(A + E)⊗e pseudo-Jahn–Teller model: second level of a sector

A level |s⟩ (σz = −1) and two degenerate levels |i⟩ (σz = +1) are mixed by two degenerate vibrations aᵢ. Their number of quanta, N = Σaᵢ†aᵢ, has no cut-off, and in units of one quantum
H = N + 2.5σz + 0.6Σᵢ(|s⟩⟨i| + |i⟩⟨s|)(aᵢ + aᵢ†).
Enclose the second-lowest eigenvalue E among the states that H connects to |s⟩ with no quanta.

Bounds are rounded outwards (lower ones down, upper ones up). Gaps and percentage errors come from the printed numbers.

Rotations and reflections leave one state for each N: (Σaᵢ†²)ʲ on the starting state for N = 2j, and Σaᵢ†|i⟩⟨s| on that for N = 2j+1. Raising an |s⟩ state gives Σaᵢaᵢ† = N + 2 as the squared norm, and lowering it gives N. In this chain d(n) = ⟨n|H|n⟩ and β(n) = ⟨n−1|H|n⟩², counting sites from 0.
d(2j) = 2j − 2.5, β(2j) = 0.36(2j).
d(2j+1) = (2j+1) + 2.5 = 2j + 3.5, β(2j+1) = 0.36(2j+2).
Thus d = −2.5, 3.5, −0.5, 5.5, 1.5, 7.5, 3.5, 9.5, … and β = 0, 0.72, 0.72, 1.44, 1.44, 2.16, 2.16, 2.88, ….

For any weight q > 0, a link can lower the energy by at most qψ(n)² + (β/q)ψ(n−1)², by a completed square. So H ≥ diag R, with R(n) = d(n) − q(n) − β(n+1)/q(n+1) and q(0) = 0. For the tail, q(2j) = 0.4(2j) and q(2j+1) = 0.9(2j+2) give
R(2j) = 2j − 2.5 − 0.4(2j) − 0.4 = 1.2j − 2.9,
R(2j+1) = 2j + 3.5 − 0.9(2j+2) − 0.9 = 0.2j + 0.8.
Beyond site 6, R(n) ≥ R(7) = 1.4 ≥ x = −0.901, so there the pivots of H − x, eliminated inwards by p(n) = d(n) − x − β(n+1)/p(n+1), are at least q(n). From q(7) = 7.2, rounding down:
p(6): 4.401 − 2.88/7.2 → 4.001
p(5): 8.401 − 2.16/4.001 → 7.861
p(4): 2.401 − 2.16/7.861 → 2.126
p(3): 6.401 − 1.44/2.126 → 5.723
p(2): 0.401 − 1.44/5.723 → 0.149
p(1): 4.401 − 0.72/0.149 → −0.432
p(0): −1.599 + 0.72/0.432 → 0.067
With one negative pivot, Sylvester's law of inertia allows at most one level below x, so E ≥ −0.901.

Cutting the chain after site 6 can only raise each level (Ritz). At x = −0.899, rounding up:
p(6): 4.399 → 4.399
p(5): 8.399 − 2.16/4.399 → 7.908
p(4): 2.399 − 2.16/7.908 → 2.126
p(3): 6.399 − 1.44/2.126 → 5.722
p(2): 0.399 − 1.44/5.722 → 0.148
p(1): 4.399 − 0.72/0.148 → −0.465
p(0): −1.601 + 0.72/0.465 → −0.052
Two are negative, so E < −0.899.

Likewise, with more digits and enough sites to converge, for levels 1 to 3:
level | uncoupled | lower | upper
1 | −2.5 | −2.6252 | −2.6251
2 | −0.5 | −0.9001 | −0.9000
3 | 1.5 | 0.8602 | 0.8603
Levels 1 and 2 stay at least 1.72 apart.

Levels 1 to 3 have the mean spacing D ≈ 1.74. Each row is a separate certificate, whose pivots keep more digits than the worked ones.
last site kept | lower (pivots) | upper (chain cut there) | gap/D | time
1 | −1.70 (tail) | 3.62 | 3.1 | 3 ms
2 | −1.05 | −0.65 | 0.23 | 3 ms
3 | −0.910 | −0.875 | 0.020 | 4 ms
5 | −0.90026 | −0.89986 | 2.3e-4 | 3 ms
6 | −0.900088 | −0.900065 | 1.3e-5 | 3 ms
8 | −0.900080728 | −0.900080678 | 2.9e-8 | 3 ms
(tail): set by the least R further out.

The uncertified eigenvector's largest weights are 91.1% on site 2, 4.0% on site 3 and 2.8% on site 1, with ⟨N⟩ ≈ 2.02 and ⟨σz⟩ ≈ −0.863. Second-order perturbation theory about site 2 gives −0.5 − 0.72/4 − 1.44/6 ≈ −0.920, which is too low by 1.1% of D.